Casimir bounds for spins 5/2 on a hexagonal antiprism

All 12 sites have spin s = 5/2. H = Σ J Sᵢ·Sⱼ over 24 bonds:
J = 1 on 1–2, 1–6, 2–3, 3–4, 4–5, 5–6, 7–8, 7–12, 8–9, 9–10, 10–11, 11–12
J = −1 on 1–7, 1–8, 2–8, 2–9, 3–9, 3–10, 4–10, 4–11, 5–11, 5–12, 6–7, 6–12
Bound E₀, the lowest of its 2.2×10⁹ energies, by splitting H into solvable pieces.

Bounds are rounded outwards (lower ones down, upper ones up). Gaps, the slack and its shares come from the printed numbers.

If H is a sum of pieces, E₀ is at least the sum of their lowest eigenvalues. S(A) sums the spins on the sites A, so S(A)² = Σ s(s+1) + 2Σ Sᵢ·Sⱼ. Two such spins of sizes a and b, coupled to c (written a ⊗ b → c), have S(A)·S(B) = [c(c+1) − a(a+1) − b(b+1)]/2. Images are under the 24 symmetries generated by (2 6)(3 5)(7 8)(9 12)(10 11), (1 2 3 4 5 6)(7 8 9 10 11 12) and (1 7 6 12 5 11 4 10 3 9 2 8).

Minimizing each bond, E₀ ≥ −12×(5/2)×(5/2 + 1) − 12×(5/2)×(5/2) = −180. That would need S₁·S(2,6) = −2×8.75 = −17.5, below its minimum −15.

A star is a site with some of its neighbours. A linear program shares the couplings among stars:
  0.5 S₁·S(2,6) ≥ −0.5×(5/2)×(5 + 1) = −7.5 [12 images]
  −S₁·S₇ ≥ −(5/2)×(5/2) = −6.25 [12 images]
Pairs in several pieces get their full J: 2×0.5 = 1 on 1–2 (and pairs equivalent by symmetry). So E₀ ≥ −12×7.5 − 12×6.25 = −165. Triangles such as S(1,2,8)² gain nothing. Bicliques such as S(1,7)·S(6,8) gain nothing.

S(A)², S(B)² and S(A)·S(B) commute, so mixed pieces are solvable too, bonded or not:
  −0.04 S(1,2)·S(7,8,11,12) + 0.015 S(1,2)² + 0.019 S(7,8,11,12)² is least at 0 ⊗ 0 → 0: −0.04×0 + 0.015×0 + 0.019×0 = 0 [24 images]
  0.018 S(1…6)² ≥ 0; likewise S(7…12)²
  −0.132 S(1,2,10)·S(3,4,8) + 0.059 S(1,2,10)² + 0.059 S(3,4,8)² is least at 1/2 ⊗ 1/2 → 1: −0.132×0.25 + 0.059×0.75 + 0.059×0.75 = 0.0555 [12 images]
  0.1 S(1,2)·S(3,6) + 0.1 S(1,2)² + 0.02 S(3,6)² is least at 3 ⊗ 5 → 2: 0.1×(−18) + 0.1×12 + 0.02×30 = 0 [12 images]
  −0.076 S(1,2)·S(7,8) + 0.032 S(1,2)² + 0.032 S(7,8)² is least at 0 ⊗ 0 → 0: −0.076×0 + 0.032×0 + 0.032×0 = 0 [12 images]
  0.022 S₁·S(2,6) + 0.004 S(2,6)² is least at 5/2 ⊗ 5 → 5/2: 0.022×(−15) + 0.004×30 = −0.21 [12 images]
  −0.004 S₁·S₄ ≥ −0.004×(5/2)×(5/2) = −0.025; likewise S₂·S₅, S₃·S₆, S₇·S₁₀, S₈·S₁₁ and S₉·S₁₂
  −0.004 S₁·S₇ ≥ −0.004×(5/2)×(5/2) = −0.025 [12 images]
  0.004 S₁·S₁₀ ≥ −0.004×(5/2)×(5/2 + 1) = −0.035 [12 images]
Pairs in several pieces get their full J: 0.2 + 2×0.118 + 2×0.1 + 2×0.064 + 6×0.038 + 0.036 + 2×0.03 + 2×0.022 − 0.132 = 1 on 1–2; 2×0.1 + 4×0.038 + 0.036 + 0.008 − 3×0.132 = 0 on 1–3; 2×0.04 + 4×0.038 + 0.036 − 0.004 − 2×0.132 = 0 on 1–4; −0.004 − 6×0.04 − 3×0.076 − 4×0.132 = −1 on 1–7; 2×0.118 − 4×0.04 − 0.076 = 0 on 1–9; 2×0.118 + 0.004 − 6×0.04 = 0 on 1–10 (and pairs equivalent by symmetry). Subtract the squares' s(s+1) terms, 11.52×8.75 = 100.8. So E₀ ≥ 12×0.0555 − 12×0.21 − 6×0.025 − 12×0.025 − 12×0.035 − 100.8 = −103.524.

Any state's mean energy bounds E₀ from above. A collinear state with 2, 4, 6, 7, 9, 11 down frustrates 1–7, 2–8, 3–9, 4–10, 5–11, 6–12 and gives −18×6.25 + 6×6.25 = −75. In a coupled state Sᵢ acts as gᵢS(A) (projection theorem), with g = 1 at first. Joining A to B adds the energy K times the product S(A)·S(B), where K = Σ J gᵢgⱼ over the bonds between them:
  Align S(1,3) to 5: g = 1/2.
  Align S(4,6) to 5: g = 1/2.
  Align S(7,9) to 5: g = 1/2.
  Align S(10,12) to 5: g = 1/2.
  S(1,3) with S₂, 5 ⊗ 5/2 → 5/2: product (8.75 − 30 − 8.75)/2 = −15, K = 2×1×(1/2) = 1, energy −15; g scales by (30 − 15)/8.75 = 12/7 and −5/7.
  S(1,2,3) with S₅, 5/2 ⊗ 5/2 → 5: product (30 − 8.75 − 8.75)/2 = 6.25, K = 0, energy 0; g scales by 1/2 and 1/2.
  S(1,2,3,5) with S(4,6), 5 ⊗ 5 → 0: product (0 − 30 − 30)/2 = −30, K = 2×1×(3/7)×(1/2) + 2×1×(1/2)×(1/2) = 13/14, energy −195/7.
  S(7,9) with S₈, 5 ⊗ 5/2 → 5/2: product (8.75 − 30 − 8.75)/2 = −15, K = 2×1×(1/2) = 1, energy −15; g scales by (30 − 15)/8.75 = 12/7 and −5/7.
  S(7,8,9) with S₁₁, 5/2 ⊗ 5/2 → 5: product (30 − 8.75 − 8.75)/2 = 6.25, K = 0, energy 0; g scales by 1/2 and 1/2.
  S(7,8,9,11) with S(10,12), 5 ⊗ 5 → 0: product (0 − 30 − 30)/2 = −30, K = 2×1×(3/7)×(1/2) + 2×1×(1/2)×(1/2) = 13/14, energy −195/7.
So E₀ ≤ −2×15 − 2×195/7 = −600/7, with S = 0.

method | certified E₀ | relative gap to −89.462
24 bonds | ≥ −180.000 | 101%
+ 132 stars | ≥ −165.000 | 84%
+ 12 triangles | ≥ −165.000 | 84%
+ 12 bicliques | ≥ −165.000 | 84%
104 pieces as above | ≥ −103.524 | 16%
best mixed pieces found on pairs, ≤ 6 connected sites, stars or bicliques (<0.1 s) | ≥ −102.390 | 14%
SDP, ⟨O†O⟩ ≥ 0 for O linear in the spins (6 moments, <0.1 s) | ≥ −105.001 | 17%
SDP, O quadratic (126 moments, 0.1 s) | ≥ −90.906 | 1.6%
collinear | ≤ −75.000 | 16%
coupled | ≤ −85.714 | 4.2%
matrix-product state (80 multiplets kept, S = 0, 4 s) | ≤ −89.462 | 0

Uncertified ⟨Sᵢ·Sⱼ⟩, averaged over images, in the matrix-product state (coupled state in brackets): −7.15 (−7.14) on 1–2, 0.31 (0.00) on 1–7. The last split's slack, −89.462 + 103.524 = 14.062, divides among its pieces by how far their means in that state (from unrounded correlations) exceed their minima:
piece | mean | minimum | share with images
−0.132 S(1,2,10)·S(3,4,8) + 0.059 S(1,2,10)² + 0.059 S(3,4,8)² | 0.653 | 0.0555 | 51%
−0.04 S(1,2)·S(7,8,11,12) + 0.015 S(1,2)² + 0.019 S(7,8,11,12)² | 0.094 | 0 | 16%
−0.076 S(1,2)·S(7,8) + 0.032 S(1,2)² + 0.032 S(7,8)² | 0.177 | 0 | 15%
0.1 S(1,2)·S(3,6) + 0.1 S(1,2)² + 0.02 S(3,6)² | 0.117 | 0 | 10%
0.004 S₁·S₁₀ | 0.001 | −0.035 | 3%
−0.004 S₁·S₇ | −0.001 | −0.025 | 2%
−0.004 S₁·S₄ | 0.021 | −0.025 | 2%
0.022 S₁·S(2,6) + 0.004 S(2,6)² | −0.201 | −0.21 | 1%
0.018 S(1…6)² | 0.008 | 0 | <0.5%